28 strictly correlated electrons in a harmonic dot

In the continuous plane, 28 electrons have the angle-averaged density ρ of oscillator orbitals of unit length. By radial nodes and angular momentum, the occupations are 2 in (0, 0), 4 in (0, 1), 2 in (1, 0), 4 in (0, 2), 4 in (1, 1), 4 in (0, 3), 2 in (2, 0), 4 in (1, 2) and 2 in (0, 4). Pairs at distance d repel with w = 1/d. V is the least mean repulsion of any plan, a joint distribution of the 28 positions with density ρ.

Bounds on V are rounded outwards (lower ones down, upper ones up), and percentages come from the printed numbers unless stated otherwise.

A first bound uses only ∫r²ρ = 2·1 + 4·2 + 2·3 + 4·3 + 4·4 + 4·4 + 2·5 + 4·5 + 2·5 = 100. As Σ_{i<j} d² = 28Σ|r_i|² − |Σr_i|², the mean d² of the 378 pairs is at most (2/27)·100 ≈ 7.41, and since w is falling and convex in d², V is at least 378 times w at that d²: V ≥ 138.

Upper bounds. The mean number N(r) within r is 1, 2, … at r = 0.423, 0.610, 0.753, 0.873, 0.978, 1.07, 1.16, 1.25, 1.33, 1.42, 1.50, 1.58, 1.67, 1.75, 1.83, 1.91, 1.99, 2.06, 2.14, 2.22, 2.30, 2.38, 2.47, 2.57, 2.68, 2.82, 3.03. Cut ρ into 2800 thin annuli of equal weight, deal them into 100 equally likely configurations, optimize each one's angles and rotate it at random. Placing electrons at N(r) = t, 1 + t, 2 + t, … for 0 < t < 1 gives V ≤ 193.530, the zigzag t, 2 − t, 2 + t, 4 − t, 4 + t, … gives 193.413, and annealing the deal gives 193.222 (17 s).

Lower bounds. Suppose w ≥ g = u(r) + u(r′) + Σ_{l≤L} K_l(r, r′) cos lθ at all radii and mutual angles θ, where each kernel K_l is positive semidefinite. Summed over all pairs and self-pairs, its term is a sum of squared multipole moments, which average at least those of ρ (zero for l > 0). So V ≥ 27∫ρu + ½∬ρρK₀ − ½Σ∫ρK_l(r, r). A semidefinite program finds g in 22 radial splines, and interval arithmetic checks it everywhere, lowering it slightly where needed. Gaps to the best plan are relative to its repulsion:
L | unknowns | V ≥ | gap | time | g at r = r′ = 1.7
0 | 253 | 122.139 | 37% | 3 s | 0.294
1 | 506 | 159.741 | 17% | 6 s | 0.416 + 0.197 cos θ
2 | 759 | 175.865 | 9.0% | 7 s | 0.489 + 0.303 cos θ + 0.108 cos 2θ
3 | 1012 | 183.916 | 4.8% | 10 s | 0.539 + 0.375 cos θ + 0.167 cos 2θ + 0.064 cos 3θ
4 | 1265 | 188.199 | 2.6% | 10 s | 0.577 + 0.436 cos θ + 0.219 cos 2θ + 0.107 cos 3θ + 0.041 cos 4θ
6 | 1771 | 191.821 | 0.73% | 16 s | 0.625 + 0.516 cos θ + 0.287 cos 2θ + 0.164 cos 3θ + 0.089 cos 4θ + 0.044 cos 5θ + 0.016 cos 6θ
8 | 2277 | 192.850 | 0.19% | 24 s | 0.652 + 0.561 cos θ + 0.326 cos 2θ + 0.198 cos 3θ + 0.118 cos 4θ + 0.068 cos 5θ + 0.035 cos 6θ + 0.016 cos 7θ + 0.005 cos 8θ
12 | 3289 | 193.068 | 0.080% | 42 s | 0.664 + 0.583 cos θ + 0.345 cos 2θ + 0.215 cos 3θ + 0.133 cos 4θ + 0.081 cos 5θ + 0.046 cos 6θ + 0.025 cos 7θ + 0.012 cos 8θ + 0.005 cos 9θ + 0.002 cos 10θ
Terms of g under 0.0005 in size are left out.

So 193.068 ≤ V ≤ 193.222. What follows is uncertified. In the best plan, multipole fluctuations account for 2% of the unrounded gap (l = 0), 3% (l = 1), 3% (l = 2), 3% (l = 3), 2% (l = 4), 2% (l = 6) and 3% (l = 7). The rest is any other l, w − g on the plan's pairs, and discretization.

The bound's derivative approximates the Kantorovich potential v = δV/δρ; a trap −v would balance the repulsion. The last three columns are averages over the best plan, for an electron at r and for the count within r:
r | N(r) | ρ | v − v(3.4) | r² × outward force | distance to nearest neighbour | count's variance
0.18 | 0.19 | 1.9 | 10.9 | 0.02 | 0.80 | 0.2
0.32 | 0.59 | 1.8 | 10.8 | 0.11 | 0.75 | 0.2
0.82 | 3.54 | 1.6 | 9.88 | 1.67 | 0.81 | 0.3
1.1 | 6.29 | 1.6 | 9.07 | 3.92 | 0.80 | 0.4
1.4 | 9.78 | 1.4 | 7.99 | 7.63 | 0.84 | 1.3
1.6 | 12.19 | 1.2 | 7.17 | 10.85 | 0.85 | 0.2
1.9 | 15.90 | 1.1 | 5.86 | 16.42 | 0.93 | 0.5
2.1 | 18.48 | 0.99 | 4.93 | 20.70 | 0.94 | 0.3
2.3 | 21.03 | 0.85 | 4.00 | 24.30 | 0.98 | 0.2
2.6 | 24.31 | 0.56 | 2.68 | 27.84 | 1.1 | 0.3
3.2 | 27.47 | 0.11 | 0.557 | 30.26 | 1.4 | 0.3
3.4 | 27.78 | 0.048 | 0 | 30.22 | 1.5 | 0.2

How closely the rounded series for g follow w at r = r′ = 1.7 (rounded and not yet lowered, they can slightly exceed it):
θ | w | L = 1 | L = 2 | L = 4 | L = 12
15° | 2.253 | 0.606 | 0.875 | 1.284 | 1.748
30° | 1.136 | 0.587 | 0.805 | 1.044 | 1.132
45° | 0.769 | 0.555 | 0.703 | 0.769 | 0.767
60° | 0.588 | 0.515 | 0.587 | 0.558 | 0.589
75° | 0.483 | 0.467 | 0.474 | 0.445 | 0.484
90° | 0.416 | 0.416 | 0.381 | 0.399 | 0.416
105° | 0.371 | 0.365 | 0.317 | 0.371 | 0.371
120° | 0.340 | 0.318 | 0.284 | 0.336 | 0.340
150° | 0.304 | 0.245 | 0.281 | 0.288 | 0.306
180° | 0.294 | 0.219 | 0.294 | 0.294 | 0.293

Each program's dual is a relaxed pair distribution. In any plan 28 + 2⟨Σ_{i<j} cos lθ⟩ is a mean square, but these distributions need to keep it nonnegative only for l ≤ L:
l | L = 1 | L = 2 | L = 4 | L = 12 | plan
1 | 0.1 | 0.2 | 0.2 | 0.2 | 0.3
2 | −719 | 0.4 | 0.5 | 1.1 | 1.0
3 | 108 | −704 | 3.0 | 0.7 | 1.4
4 | 756 | 122 | 1.9 | 1.7 | 1.2
5 | −100 | 84 | −622 | 9 | 11
6 | −670 | 717 | 152 | 5 | 5